Kerr modes with pair creation on a pentagon

The a are boson annihilation operators, with no limit on the numbers n = a†a. Enclose the lowest eigenvalue E₀ of
  (a) H = −2a₁†a₁ − 2a₂†a₂ − 2a₃†a₃ − 2a₄†a₄ − 2a₅†a₅ + a₁†²a₁² + a₂†²a₂² + a₃†²a₃² + a₄†²a₄² + a₅†²a₅² − (4a₁ + 4a₂ + 4a₃ + 4a₄ + 4a₅ + 4a₁a₂ + 4a₁a₅ + 4a₂a₃ + 4a₃a₄ + 4a₄a₅ + h.c.)
  (b) H = 4a₁†a₁ − 8a₂†a₂ − 8a₃†a₃ + 4a₄†a₄ − 8a₅†a₅ + a₁†²a₁² + a₂†²a₂² + a₃†²a₃² + a₄†²a₄² + a₅†²a₅² − (8a₁ + 12a₂ + 12a₃ + 8a₄ + 12a₅ + 4a₁a₂ + 6a₁a₅ + 4a₂a₃ + 4a₃a₄ + 6a₄a₅ + h.c.)
  (c) H = −8a₁†a₁ − 8a₂†a₂ − 8a₃†a₃ − 8a₄†a₄ − 8a₅†a₅ + a₁†²a₁² + a₂†²a₂² + a₃†²a₃² + a₄†²a₄² + a₅†²a₅² − (2a₁ + 2a₂ + 2a₃ + 2a₄ + 2a₅ + 2a₁a₂ + 2a₁a₅ + 2a₂a₃ + 2a₃a₄ + 2a₄a₅ + h.c.)

Bounds are rounded outwards (lower ones down, upper ones up). Percentages come from the rounded numbers as printed.

(a) With |A|² = A†A, put each term that changes the n's into a square:
  4|a₁ − a₂†|² = 4 + 4a₁†a₁ + 4a₂†a₂ − (4a₁a₂ + h.c.)
  4|a₁ − a₅†|² = 4 + 4a₁†a₁ + 4a₅†a₅ − (4a₁a₅ + h.c.)
  4|a₂ − a₃†|² = 4 + 4a₂†a₂ + 4a₃†a₃ − (4a₂a₃ + h.c.)
  4|a₃ − a₄†|² = 4 + 4a₃†a₃ + 4a₄†a₄ − (4a₃a₄ + h.c.)
  4|a₄ − a₅†|² = 4 + 4a₄†a₄ + 4a₅†a₅ − (4a₄a₅ + h.c.)
  (2/5)|−5 + 2a₁|² = 10 + (8/5)a₁†a₁ − (4a₁ + h.c.)
  (2/5)|−5 + 2a₂|² = 10 + (8/5)a₂†a₂ − (4a₂ + h.c.)
  (2/5)|−5 + 2a₃|² = 10 + (8/5)a₃†a₃ − (4a₃ + h.c.)
  (2/5)|−5 + 2a₄|² = 10 + (8/5)a₄†a₄ − (4a₄ + h.c.)
  (2/5)|−5 + 2a₅|² = 10 + (8/5)a₅†a₅ − (4a₅ + h.c.)
Since a†²a² = n(n − 1), what is left is −70 and a function of each whole number n:
  n₁(n₁ − 1) − (58/5)n₁ ≥ −198/5, at n₁ = 6
  n₂(n₂ − 1) − (58/5)n₂ ≥ −198/5, at n₂ = 6
  n₃(n₃ − 1) − (58/5)n₃ ≥ −198/5, at n₃ = 6
  n₄(n₄ − 1) − (58/5)n₄ ≥ −198/5, at n₄ = 6
  n₅(n₅ − 1) − (58/5)n₅ ≥ −198/5, at n₅ = 6
The squares are nonnegative, so adding all this gives E₀ ≥ −268.

For an upper bound, take coherent states with α = (2.5, 2.5, 2.5, 2.5, 2.5), which replace each a and a† by its α. Then ⟨H⟩ = −2·6.25 − 2·6.25 − 2·6.25 − 2·6.25 − 2·6.25 + 39.0625 + 39.0625 + 39.0625 + 39.0625 + 39.0625 − 8·2.5 − 8·2.5 − 8·2.5 − 8·2.5 − 8·2.5 − 8·6.25 − 8·6.25 − 8·6.25 − 8·6.25 − 8·6.25 = −217.1875.

Hence −268 ≤ E₀ ≤ −217.1875, a gap of 23% of the trial energy's depth below the vacuum (at 0).

(b) Take
  (1/3)|4a₁ − 3a₂†|² = 3 + (16/3)a₁†a₁ + 3a₂†a₂ − (4a₁a₂ + h.c.)
  (1/2)|4a₁ − 3a₅†|² = 9/2 + 8a₁†a₁ + (9/2)a₅†a₅ − (6a₁a₅ + h.c.)
  4|a₂ − a₃†|² = 4 + 4a₂†a₂ + 4a₃†a₃ − (4a₂a₃ + h.c.)
  4|a₃ − a₄†|² = 4 + 4a₃†a₃ + 4a₄†a₄ − (4a₃a₄ + h.c.)
  |3a₄ − 2a₅†|² = 4 + 9a₄†a₄ + 4a₅†a₅ − (6a₄a₅ + h.c.)
  (8/3)|−3 + a₁|² = 24 + (8/3)a₁†a₁ − (8a₁ + h.c.)
  4|−3 + a₂|² = 36 + 4a₂†a₂ − (12a₂ + h.c.)
  4|−3 + a₃|² = 36 + 4a₃†a₃ − (12a₃ + h.c.)
  (8/3)|−3 + a₄|² = 24 + (8/3)a₄†a₄ − (8a₄ + h.c.)
  4|−3 + a₅|² = 36 + 4a₅†a₅ − (12a₅ + h.c.)
What is left is −351/2 and
  n₁(n₁ − 1) − 12n₁ ≥ −42, at n₁ = 6
  n₂(n₂ − 1) − 19n₂ ≥ −100, at n₂ = 10
  n₃(n₃ − 1) − 20n₃ ≥ −110, at n₃ = 10
  n₄(n₄ − 1) − (35/3)n₄ ≥ −40, at n₄ = 6
  n₅(n₅ − 1) − (41/2)n₅ ≥ −231/2, at n₅ = 11
So E₀ ≥ −583.

For an upper bound, take coherent states with α = (2.5, 3, 3, 2.5, 3). Then ⟨H⟩ = 4·6.25 − 8·9 − 8·9 + 4·6.25 − 8·9 + 39.0625 + 81 + 81 + 39.0625 + 81 − 16·2.5 − 24·3 − 24·3 − 16·2.5 − 24·3 − 8·7.5 − 12·7.5 − 8·9 − 8·7.5 − 12·7.5 = −512.875.

Hence −583 ≤ E₀ ≤ −512.875, a gap of 14% of the trial energy's depth below the vacuum (at 0).

(c) Take
  2|a₁ − a₂†|² = 2 + 2a₁†a₁ + 2a₂†a₂ − (2a₁a₂ + h.c.)
  2|a₁ − a₅†|² = 2 + 2a₁†a₁ + 2a₅†a₅ − (2a₁a₅ + h.c.)
  2|a₂ − a₃†|² = 2 + 2a₂†a₂ + 2a₃†a₃ − (2a₂a₃ + h.c.)
  2|a₃ − a₄†|² = 2 + 2a₃†a₃ + 2a₄†a₄ − (2a₃a₄ + h.c.)
  2|a₄ − a₅†|² = 2 + 2a₄†a₄ + 2a₅†a₅ − (2a₄a₅ + h.c.)
  (2/3)|−3 + a₁|² = 6 + (2/3)a₁†a₁ − (2a₁ + h.c.)
  (2/3)|−3 + a₂|² = 6 + (2/3)a₂†a₂ − (2a₂ + h.c.)
  (2/3)|−3 + a₃|² = 6 + (2/3)a₃†a₃ − (2a₃ + h.c.)
  (2/3)|−3 + a₄|² = 6 + (2/3)a₄†a₄ − (2a₄ + h.c.)
  (2/3)|−3 + a₅|² = 6 + (2/3)a₅†a₅ − (2a₅ + h.c.)
What is left is −40 and
  n₁(n₁ − 1) − (38/3)n₁ ≥ −140/3, at n₁ = 7
  n₂(n₂ − 1) − (38/3)n₂ ≥ −140/3, at n₂ = 7
  n₃(n₃ − 1) − (38/3)n₃ ≥ −140/3, at n₃ = 7
  n₄(n₄ − 1) − (38/3)n₄ ≥ −140/3, at n₄ = 7
  n₅(n₅ − 1) − (38/3)n₅ ≥ −140/3, at n₅ = 7
So E₀ ≥ −820/3 ≥ −273.3334.

For an upper bound, take coherent states with α = (2.5, 2.5, 2.5, 2.5, 2.5). Then ⟨H⟩ = −8·6.25 − 8·6.25 − 8·6.25 − 8·6.25 − 8·6.25 + 39.0625 + 39.0625 + 39.0625 + 39.0625 + 39.0625 − 4·2.5 − 4·2.5 − 4·2.5 − 4·2.5 − 4·2.5 − 4·6.25 − 4·6.25 − 4·6.25 − 4·6.25 − 4·6.25 = −229.6875.

Hence −273.3334 ≤ E₀ ≤ −229.6875, a gap of 19% of the trial energy's depth below the vacuum (at 0).